Thermal correlation of the spin-½ anisotropic XY antiferromagnet in a field on the PtS net at T = 16

The infinite PtS net has sites A, B, C and D in each cell (x,y,z). The bonds are A–B, A–B(−1,0,0), A–D(0,0,−1), A–D(−1,0,−1), B–C, B–C(0,−1,0), C–D, C–D(0,1,0) and their translates, where a bare letter means cell 0. Each site has Pauli matrices X, Y, Z, and H is the sum of 2 XᵢXⱼ + YᵢYⱼ over bonds and −2 Zᵢ over sites. Bound ⟨X₁X₂⟩, where spin 1 is on A and spin 2 is on B, in any equilibrium state at temperature T = 16 that has all of H's symmetries.

Bounds are rounded outwards (lower ones down, upper ones up), unless marked "about". Gaps come from the printed numbers.

In equilibrium no local operator a can lower the free energy, which gives the energy–entropy balance ⟨a†[H,a]⟩/T ≥ ⟨a†a⟩ ln(⟨a†a⟩/⟨aa†⟩). The right side is convex, and so at least its tangent (1 + t)⟨a†a⟩ − c⟨aa†⟩ whenever c ≥ eᵗ.

Number the nearby sites 3 = B(−1,0,0), 4 = D(0,0,−1), 5 = D(−1,0,−1), 6 = A(1,0,0), 7 = C, 8 = C(0,−1,0). Then [H, X₁] = −2iZ₁Y₂ − 2iZ₁Y₃ − 2iZ₁Y₄ − 2iZ₁Y₅ − 4iY₁ and [H, Z₁] = −4iY₁X₂ + 2iX₁Y₂ − 4iY₁X₃ + 2iX₁Y₃ − 4iY₁X₄ + 2iX₁Y₄ − 4iY₁X₅ + 2iX₁Y₅, and so on. Symmetry, with complex conjugation, reduces the averages needed below to m₁ = ⟨X₁X₂⟩, m₂ = ⟨Z₁⟩ and m₃ = ⟨Y₁Y₂⟩. Each inequality is scaled to whole numbers.

For an upper bound:
a = −iY₁ has ⟨a†a⟩ = 1, ⟨aa†⟩ = 1 and ⟨a†[H,a]⟩ = −16m₁ + 4m₂, and with t = 0, c = 1 gives −4m₁ + m₂ ≥ 0.
a = X₁ − iY₁ has ⟨a†a⟩ = 2 + 2m₂, ⟨aa†⟩ = 2 − 2m₂ and ⟨a†[H,a]⟩ = 8 − 16m₁ + 8m₂ − 8m₃, and with t = 1/2, c = 5/3 gives 5 − 6m₁ − 35m₂ − 3m₃ ≥ 0.
Added with weights 34, 1, these make 5 − 142m₁ − m₂ − 3m₃ ≥ 0. As no m exceeds 1 in size, m₁ ≤ 9/142, about 0.063.

Imposing this for every a on k connected sites, at 12 equally spaced t up to ±0.6875, with stationarity and positive density matrices on k + 1 sites, is a semidefinite program. Gaps are relative to the size of the last interval's midpoint, −0.151.
k | shapes of k sites | unknown averages | m₁ ≥ | m₁ ≤ | gap | time
1 | 2 | 5 | −1.000 | 0.034 | 685% | 0.1 s
2 | 1 | 45 | −0.312 | −0.050 | 174% | 0.2 s
3 | 5 | 285 | −0.227 | −0.075 | 101% | 7 s

At k = 3, the range is [−0.950, 0.950] without the balance inequalities, [−0.846, −0.074] with only the negative t, [−0.229, −0.068] with only the positive t, and [−0.236, −0.074] with four t up to ±0.5625. Leaving out stationarity gives [−0.231, −0.073]. At other temperatures, with the t spaced to suit, it is [−0.036, −0.027] at T = 64, [−0.083, −0.049] at T = 32, [−0.645, −0.089] at T = 8 and [−0.938, −0.085] at T = 4.